Rotating before bounding: the XY model in a field on an open chain of three sites

Each site has a spin ½ with Pauli matrices X, Y, Z, and a string is a product of these. Enclose the lowest eigenvalue E₀ of
  (a) H = −3X₁X₂ − 3X₂X₃ − 3Y₁Y₂ − 3Y₂Y₃ − Z₁ − Z₂ − Z₃
  (b) H = −X₁X₂ − X₂X₃ − 2Y₁Y₂ − 2Y₂Y₃ − 4Z₁ − 4Z₂ − 4Z₃
  (c) H = −X₁X₂ − X₂X₃ − 2Y₁Y₂ − 2Y₂Y₃ − 4Z₁ − 5Z₂ − 4Z₃

Bounds, including intermediate ones, are rounded outwards (lower ones down, upper ones up). Percentages come from the rounded numbers as printed.

(a) A sum Σ aP of mutually anticommuting strings squares to Σ a², so it is at least −√(Σ a²). Splitting the terms into such groups,
  −3X₁X₂ − Z₂ − 3Y₂Y₃ ≥ −√(9 + 1 + 9) = −√19
  −3Y₁Y₂ − 3X₂X₃ ≥ −√(9 + 9) = −3√2
  −Z₁ − Z₃ ≥ −2 (term by term)
and E₀ ≥ −2 − 3√2 − √19 ≥ −10.6016.

A unitary U = exp(iθG/2) keeps the spectrum but changes this bound, so G and θ can be chosen to improve it. A string P that anticommutes with G becomes U†PU = cP + i·sPG, where c = cos θ and s = sin θ. G = Y₁X₂ with c = 0.96, s = 0.28 sends
  −3X₁X₂ → −2.88X₁X₂ + 0.84Z₁, −3Y₁Y₂ → −2.88Y₁Y₂ − 0.84Z₂, −3Y₂Y₃ → −2.88Y₂Y₃ − 0.84Y₁Z₂Y₃, −Z₁ → −0.96Z₁ − 0.28X₁X₂, −Z₂ → −0.96Z₂ + 0.28Y₁Y₂
and gives H′ = −3.16X₁X₂ − 0.12Z₁ − 3X₂X₃ − 2.6Y₁Y₂ − 1.8Z₂ − 2.88Y₂Y₃ − 0.84Y₁Z₂Y₃ − Z₃.

Grouping again,
  −0.12Z₁ ≥ −0.12
  −3.16X₁X₂ − 1.8Z₂ − 2.88Y₂Y₃ ≥ −4.639
  −2.6Y₁Y₂ − 3X₂X₃ ≥ −3.97
  −Z₃ − 0.84Y₁Z₂Y₃ ≥ −1.306
so E₀ ≥ −10.035.

For an upper bound, use the original H and take the state (unnormalized, with Z = 1 on ↑):
  2|↑↑↓⟩ + 3|↑↓↑⟩ + 2|↓↑↑⟩ on sites 1, 2 and 3, with ⟨Z₁⟩ = ⟨Z₃⟩ = 9/17, ⟨Z₂⟩ = −1/17, ⟨X₁X₂⟩ = ⟨Y₁Y₂⟩ = ⟨X₂X₃⟩ = ⟨Y₂Y₃⟩ = 12/17
This gives ⟨H⟩ = −3·(12/17) − 3·(12/17) − 3·(12/17) − 3·(12/17) − 9/17 + 1/17 − 9/17 = −161/17 ≤ −9.4705.

Hence −10.035 ≤ E₀ ≤ −9.4705, a gap of 6.0% of the trial energy's depth below the spectrum's mean (at 0). Numerically (uncertified) E₀ ≈ −9.4853, so the lower bound has 97% of the slack.

(b) Grouping the terms,
  −4Z₁ − X₁X₂ ≥ −√(16 + 1) = −√17
  −4Z₂ − 2Y₁Y₂ − X₂X₃ ≥ −√(16 + 4 + 1) = −√21
  −4Z₃ − 2Y₂Y₃ ≥ −√(16 + 4) = −2√5
and E₀ ≥ −2√5 − √17 − √21 ≥ −13.1779.

G = X₁Y₂ with c = 0.6, s = 0.8 sends
  −X₁X₂ → −0.6X₁X₂ + 0.8Z₂, −X₂X₃ → −0.6X₂X₃ + 0.8X₁Z₂X₃, −2Y₁Y₂ → −1.2Y₁Y₂ − 1.6Z₁, −4Z₁ → −2.4Z₁ + 3.2Y₁Y₂, −4Z₂ → −2.4Z₂ − 3.2X₁X₂
and gives H′ = −3.8X₁X₂ − 1.6Z₂ − 0.6X₂X₃ + 0.8X₁Z₂X₃ + 2Y₁Y₂ − 4Z₁ − 2Y₂Y₃ − 4Z₃.
G = X₁Z₂Y₃ with c = 0.6, s = 0.8 sends
  −3.8X₁X₂ → −2.28X₁X₂ − 3.04Y₂Y₃, 0.8X₁Z₂X₃ → 0.48X₁Z₂X₃ − 0.64Z₃, −4Z₁ → −2.4Z₁ + 3.2Y₁Z₂Y₃, −2Y₂Y₃ → −1.2Y₂Y₃ + 1.6X₁X₂, −4Z₃ → −2.4Z₃ − 3.2X₁Z₂X₃
and gives H″ = −0.68X₁X₂ − 4.24Y₂Y₃ − 1.6Z₂ − 0.6X₂X₃ − 2.72X₁Z₂X₃ − 3.04Z₃ + 2Y₁Y₂ − 2.4Z₁ + 3.2Y₁Z₂Y₃.
G = X₁Y₂ with c = 0.6, s = 0.8 sends
  −0.68X₁X₂ → −0.408X₁X₂ + 0.544Z₂, −1.6Z₂ → −0.96Z₂ − 1.28X₁X₂, −0.6X₂X₃ → −0.36X₂X₃ + 0.48X₁Z₂X₃, −2.72X₁Z₂X₃ → −1.632X₁Z₂X₃ − 2.176X₂X₃, 2Y₁Y₂ → 1.2Y₁Y₂ + 1.6Z₁, −2.4Z₁ → −1.44Z₁ + 1.92Y₁Y₂
and gives H‴ = −1.688X₁X₂ − 0.416Z₂ − 4.24Y₂Y₃ − 2.536X₂X₃ − 1.152X₁Z₂X₃ − 3.04Z₃ + 3.12Y₁Y₂ + 0.16Z₁ + 3.2Y₁Z₂Y₃.

Grouping again,
  0.16Z₁ − 1.688X₁X₂ − 1.152X₁Z₂X₃ ≥ −2.05
  −0.416Z₂ + 3.12Y₁Y₂ − 2.536X₂X₃ ≥ −4.043
  −3.04Z₃ + 3.2Y₁Z₂Y₃ − 4.24Y₂Y₃ ≥ −6.121
so E₀ ≥ −12.214.

For an upper bound, use the original H and take the state with Z₁ = Z₂ = Z₃ = 1. Only products of the fixed strings have nonzero means, so ⟨X₁X₂⟩ = ⟨X₂X₃⟩ = ⟨Y₁Y₂⟩ = ⟨Y₂Y₃⟩ = 0. This gives ⟨H⟩ = −4 − 4 − 4 = −12.

Hence −12.214 ≤ E₀ ≤ −12, a gap of 1.8% of the trial energy's depth below the spectrum's mean (at 0). Numerically E₀ ≈ −12.1332, so the upper bound has 62% of the slack.

(c) Grouping the terms,
  −4Z₁ − X₁X₂ ≥ −√(16 + 1) = −√17
  −5Z₂ − 2Y₁Y₂ − X₂X₃ ≥ −√(25 + 4 + 1) = −√30
  −4Z₃ − 2Y₂Y₃ ≥ −√(16 + 4) = −2√5
and E₀ ≥ −2√5 − √17 − √30 ≥ −14.0725.

G = X₁Y₂ with c = 0.6, s = 0.8 sends
  −X₁X₂ → −0.6X₁X₂ + 0.8Z₂, −X₂X₃ → −0.6X₂X₃ + 0.8X₁Z₂X₃, −2Y₁Y₂ → −1.2Y₁Y₂ − 1.6Z₁, −4Z₁ → −2.4Z₁ + 3.2Y₁Y₂, −5Z₂ → −3Z₂ − 4X₁X₂
and gives H′ = −4.6X₁X₂ − 2.2Z₂ − 0.6X₂X₃ + 0.8X₁Z₂X₃ + 2Y₁Y₂ − 4Z₁ − 2Y₂Y₃ − 4Z₃.
G = X₁Z₂Y₃ with c = 0.6, s = 0.8 sends
  −4.6X₁X₂ → −2.76X₁X₂ − 3.68Y₂Y₃, 0.8X₁Z₂X₃ → 0.48X₁Z₂X₃ − 0.64Z₃, −4Z₁ → −2.4Z₁ + 3.2Y₁Z₂Y₃, −2Y₂Y₃ → −1.2Y₂Y₃ + 1.6X₁X₂, −4Z₃ → −2.4Z₃ − 3.2X₁Z₂X₃
and gives H″ = −1.16X₁X₂ − 4.88Y₂Y₃ − 2.2Z₂ − 0.6X₂X₃ − 2.72X₁Z₂X₃ − 3.04Z₃ + 2Y₁Y₂ − 2.4Z₁ + 3.2Y₁Z₂Y₃.

Grouping again,
  −2.4Z₁ − 1.16X₁X₂ − 2.72X₁Z₂X₃ ≥ −3.809
  −2.2Z₂ + 2Y₁Y₂ − 0.6X₂X₃ ≥ −3.034
  −3.04Z₃ + 3.2Y₁Z₂Y₃ − 4.88Y₂Y₃ ≥ −6.58
so E₀ ≥ −13.423.

For an upper bound, use the original H and take the state with Z₁ = Z₂ = Z₃ = 1. Then ⟨X₁X₂⟩ = ⟨X₂X₃⟩ = ⟨Y₁Y₂⟩ = ⟨Y₂Y₃⟩ = 0. This gives ⟨H⟩ = −4 − 5 − 4 = −13.

Hence −13.423 ≤ E₀ ≤ −13, a gap of 3.3% of the trial energy's depth below the spectrum's mean (at 0). Numerically E₀ ≈ −13.1176, so the lower bound has 72% of the slack.